Cluster expansion of a lattice gas on the three-layer fcc(111) film: how to share the energy among clusters

The infinite three-layer fcc(111) film consists of the integer points (x, y, z) with x − y ≡ z mod 3 and z = 0, 2 (type A) or 1 (type B), with metric R² = x² + xy + y² + 2z². Each site has an occupation n = 0 or 1, and H = Σ V nᵢnⱼ + Σ W nᵢnⱼnₖ − Σ μ nᵢ, counting each pair once, with couplings labelled by symmetry class. W₁ acts on every image of the equilateral triangle (0,0,0), (1,1,0), (1,0,1) (2 per site). W₂ acts on every image of the equilateral triangle (2,−1,0), (0,0,0), (1,1,0) (2/3 per site).

class | R² | example | pairs per site
1 | 3 | (0,0,0) to (1,1,0), A–A | 2
1′ | 3 | (0,0,0) to (1,0,1), A–B | 2
1″ | 3 | (1,0,1) to (0,2,1), B–B | 1

Bound the ground-state energy per site, E₀, for (V₁, V₁′, V₁″, W₁, W₂, μ) = (3, 1, 2, −1, −1, 11), (10, 2, 4, −1, 2, 14) and (8, 3, 9, −4, 1, 30).

With spatial averages θ = ⟨n⟩, P = ⟨nᵢnⱼ⟩ and T = ⟨nᵢnⱼnₖ⟩, the energy per site is E = 2V₁P₁ + 2V₁′P₁′ + V₁″P₁″ + 2W₁T₁ + (2/3)W₂T₂ − (2/3)μθ_A − (1/3)μθ_B. If a cluster's energy ε averages to E over its symmetry images, then E₀ ≥ min ε. Equal shares divide each coefficient by the number of such terms in the cluster. Optimized shares, from a linear program, move weight between terms that are congruent under the lattice's symmetries. Consistent marginals also allow differences of congruent products that are not in H, which average to zero too. Every bound is checked exactly on all states. The clusters need not be nested, and a site's letter also stands for its value.

sites | cluster | terms in θ_A, θ_B, P₁, P₁′, P₁″, T₁, T₂ | states up to symmetry
7 | a (2,−1,0), b (0,0,0), c (1,1,0), d (−1,2,0), e (0,3,0), f (1,0,1), g (0,2,1) | 5, 2, 7, 6, 1, 6, 2 | 72
9 | a (2,−1,0), b (0,0,0), c (−2,1,0), d (1,1,0), e (−1,2,0), f (0,3,0), g (1,0,1), k (−1,1,1), l (0,2,1) | 6, 3, 9, 9, 3, 9, 3 | 120
10 | a (2,−1,0), b (0,0,0), c (−2,1,0), d (1,1,0), e (−1,2,0), f (0,3,0), g (1,0,1), k (−1,1,1), l (0,2,1), m (0,1,2) | 7, 3, 9, 12, 3, 9, 3 | 240

For (3, 1, 2, −1, −1, 11), take vacancies only where x ≡ 0 mod 3 (9-site cell). Its moments (θ_A, θ_B, P₁, P₁′, P₁″, T₁, T₂) are (2/3, 2/3, 1/3, 4/9, 1/3, 2/9, 0), so E₀ ≤ −38/9. The table gives a lowest state of each cluster under equal shares, and its lower bounds. Gaps, in brackets, are relative to the ordering energy (a uniformly random configuration’s energy minus this one’s), −10/3 + 38/9 = 8/9. Consistent marginals gain nothing over optimized shares on these clusters.

sites | lowest state | equal | optimized
7 | 1001101 | −353/70 (92%) | −79/18 (19%)
9 | 101001011 | −5 (88%) | −38/9
10 | 1010010111 | −334/63 (121%) | −38/9

So E₀ = −38/9. On 7 sites equal shares pick 1001101, which, averaged over the cluster's symmetries, gives ⟨c⟩ = 0 but ⟨a⟩ = 1, although these are congruent.

For (10, 2, 4, −1, 2, 14), take particles only where x ≡ 0 mod 3 (9-site cell). Its moments are (1/3, 1/3, 0, 1/9, 0, 0, 0), so E₀ ≤ −38/9. Gaps, in brackets, are relative to the ordering energy, −1/12 + 38/9 = 149/36. Consistent marginals gain nothing over optimized shares on these clusters.

sites | lowest state | equal | optimized
7 | 0100101 | −27/5 (28%) | −43/9 (13%)
9 | 101001001 | −52/9 (38%) | −38/9
10 | 1010010011 | −56/9 (48%) | −38/9

So E₀ = −38/9.

For (8, 3, 9, −4, 1, 30), take vacancies only where 3x + z ≡ 0, 2, 4, 7 mod 9 (9-site cell). Its moments are (2/3, 1/3, 1/3, 2/9, 0, 1/9, 0), so E₀ ≤ −98/9. Gaps, in brackets, are relative to the ordering energy, −49/6 + 98/9 = 49/18. Consistent marginals gain nothing over optimized shares on these clusters.

sites | lowest state | equal | optimized
7 | 1001101 | −295/21 (116%) | −37/3 (53%)
9 | 101001001 | −38/3 (65%) | −98/9
10 | 1010010011 | −289/21 (106%) | −98/9

So E₀ = −98/9.

The linear programs for the two largest clusters took 0.06 s on 9 sites and 0.09 s on 10 sites.